Bounds on ground-state correlations in the t–J model on the orthogonal-dimer chain at n = 3/8

Spin-½ electrons move on an infinite one-dimensional lattice with sites A, B, C and D in each cell, and the operators c are projected so that no site is doubly occupied. Each cell's bonds, with the far end's cell offset in brackets, are of three types:
  α (sides): A–B, A–C, B–D, C–D
  β (dimers): B–C
  γ (dimers): D–A(1)
Each site has three bonds.

  H = Σ_bonds [−t T_ij + J(S_i·S_j − (1/4) n_i n_j)],

with T_ij = Σ_σ (c†_iσ c_jσ + h.c.), n_i = n_i↑ + n_i↓ and S_i the spin at i. Here t = 1 and J = 1. There are n = 3/8 electrons per site, or 3/2 per cell, and e is the ground-state energy per site. What can be proved about ⟨n(D0) n(A1)⟩ and ⟨n(B0)⟩ and about other local means, in any ground state averaged over the translations and point symmetries of H? Sites are named by position, so B1 is site B of cell 1.

Bounds and proved ranges are rounded outwards (lower ends down, upper ends up). Percentages and ratios come from the printed numbers.

Averaging also over spin rotations changes none of the means bounded here. The state's expectation values (moments) have the given density, and obey four more kinds of constraint. Minimizing and maximizing a mean over all symmetric moments that do so is a semidefinite program, whose dual certifies the range.

Positivity: ⟨O†O⟩ ≥ 0 for every O on one bond, and for all linear combinations of the following. Operators are taken from windows: those of radius 0 to 5, counted in bonds, around the sites A0 B0 hold 2, 5, 8, 11, 13 and 16 sites. The largest supplies c_i. That of radius 2 supplies S_i; n_i; c†_i c_j; c_i c_j; ñ_i c_j; S_i c_j; S_i S_j. Here a pair i, j is a bond; ñ_i = n_i − 2/3. Adjoints and all spin components are included. Positivity is also imposed for all O on the sites A0 B0 C0 D0 A1. These involve 747 moments and give e ≥ −0.9441.

Energy: a ground state lies below every trial state. Uncorrelated sites, filled at random, have energy −27/512. A Fermi sea with one fixed spin direction on each site (a net spin of 0.19 per site) gives e ≤ −0.7530. Matrix-product states of bond dimension 16, 40 and 100 give e ≤ −0.9250, −0.9268 and −0.9271. So the moments' energy is held below −0.9271.

Stationarity: ⟨[H, O]⟩ = 0 for every number-conserving O. A search among O of low degree gave 16 independent equations with no new moments, raising the bound to −0.9435. An example follows. We write S_ij = ½ c†_i σ c_j + h.c. (σ being the Pauli matrices).
O = Σ_σ c†_iσ c_jσ − h.c., with i = B1, j = A1, gives after merging equivalent terms
  −2⟨n(A1)⟩ + 2⟨n(B1)⟩ − ⟨T(A1,B1)⟩ − ⟨T(A1,D1)⟩ + ⟨T(B1,C1)⟩ + ⟨T(D0,B1)⟩ − 0.5⟨n(A1) T(B1,C1)⟩ + 0.5⟨n(B1) T(A1,C1)⟩ + 2⟨S(A1)·S(B1,C1)⟩ − 2⟨S(B1)·S(A1,C1)⟩ − 0.25⟨n(A1) T(B1,D1)⟩ + 0.5⟨n(B1) T(A1,D1)⟩ + ⟨S(A1)·S(B1,D1)⟩ − 2⟨S(B1)·S(A1,D1)⟩ + 0.25⟨n(D0) T(A1,B1)⟩ − 0.5⟨n(A1) T(D0,B1)⟩ − ⟨S(D0)·S(A1,B1)⟩ + 2⟨S(A1)·S(D0,B1)⟩ = 0.
Without stationarity, the moments found at the lowest and highest ⟨n(D0) n(A1)⟩ make it 0.35 and −0.32.

Stability: the state is a ground state of H − μN for some chemical potential μ, so ⟨O†[H − μN, O]⟩ ≥ 0. This is imposed for linear combinations of one-site operators from the window of radius 2. Since μ is unknown, they have to conserve N. For Hermitian O it is the sum rule ⟨[O, [H, O]]⟩ ≥ 0:
  O = n(D0) gives 2⟨T(B0,D0)⟩ + ⟨T(D0,A1)⟩ ≥ 0;
  O = Sᶻ(D0) gives 0.5⟨T(B0,D0)⟩ − (4/3)⟨S(B0)·S(D0)⟩ + 0.25⟨T(D0,A1)⟩ − (2/3)⟨S(D0)·S(A1)⟩ ≥ 0.

The table has the proved ranges as constraints are added, and then as some are weakened again.
constraints | ⟨n(D0) n(A1)⟩ | ⟨n(B0)⟩ | seconds
single bonds and energy | 0.000 to 0.529 | 0.1510 to 0.5990 | <0.1
positivity and energy | 0.029 to 0.179 | 0.3070 to 0.4551 | 4
+ stationarity | 0.066 to 0.148 | 0.3593 to 0.4052 | 4
+ stability | 0.066 to 0.148 | 0.3593 to 0.4052 | 4
all four, with the mean-field ceiling −0.7530 | 0.009 to 0.314 | 0.2407 to 0.4763 | 4
no energy ceiling | 0.000 to 0.565 | 0.0896 to 0.6208 | 3
no energy ceiling and no stability | 0.000 to 0.570 | 0.0681 to 0.6748 | 3
For ⟨n(D0) n(A1)⟩, stationarity narrows the range by 45%. With no ceiling it is 6.9 times as wide. For ⟨n(B0)⟩, stationarity narrows the range by 69%. With no ceiling it is 12 times as wide, and there stability cuts 12% of the range.

With all constraints, the proved ranges are these, beside uncertified values.
mean | bonds apart | proved range | best trial state | mean field
⟨n(B0)⟩ | 0 | 0.3593 to 0.4052 | 0.3878 | 0.3099
⟨n(A0)⟩ | 0 | 0.344 to 0.391 | 0.362 | 0.440
⟨T(D0,A1)⟩ | 1 | 0.328 to 0.553 | 0.432 | 0.558
⟨T(B0,C0)⟩ | 1 | 0.543 to 0.646 | 0.600 | 0.620
⟨T(A0,B0)⟩ | 1 | 0.528 to 0.578 | 0.557 | 0.459
⟨T(A0,D0)⟩ | 2 | 0.344 to 0.508 | 0.446 | −0.087
⟨S(D0)·S(A1)⟩ | 1 | −0.086 to 0.006 | −0.029 | 0.029
⟨S(B0)·S(C0)⟩ | 1 | −0.081 to −0.041 | −0.066 | 0.000
⟨S(A0)·S(B0)⟩ | 1 | −0.067 to −0.039 | −0.056 | 0.021
⟨S(A0)·S(D0)⟩ | 2 | −0.081 to −0.031 | −0.055 | 0.048
⟨S(B0)·S(A1)⟩ | 2 | −0.062 to 0.003 | −0.023 | 0.034
⟨n(D0) n(A1)⟩ | 1 | 0.066 to 0.148 | 0.096 | 0.116
⟨n(A0) n(B0)⟩ | 1 | 0.075 to 0.101 | 0.087 | 0.084
⟨n(B0) n(C0)⟩ | 1 | 0.057 to 0.108 | 0.088 | 0.000
⟨n(B0) n(A1)⟩ | 2 | 0.101 to 0.157 | 0.130 | 0.136
⟨n(A0) n(D0)⟩ | 2 | 0.081 to 0.138 | 0.107 | 0.192

The sign of the spin correlation is antiferromagnetic for ⟨S(B0)·S(C0)⟩, ⟨S(A0)·S(B0)⟩ and ⟨S(A0)·S(D0)⟩, and left open for ⟨S(D0)·S(A1)⟩ and ⟨S(B0)·S(A1)⟩. The ranges exclude the mean-field value of 12 of these means. The energy itself is known to 1.9% of the 0.8744 gained over the uncorrelated sites: −0.9435 ≤ e ≤ −0.9271.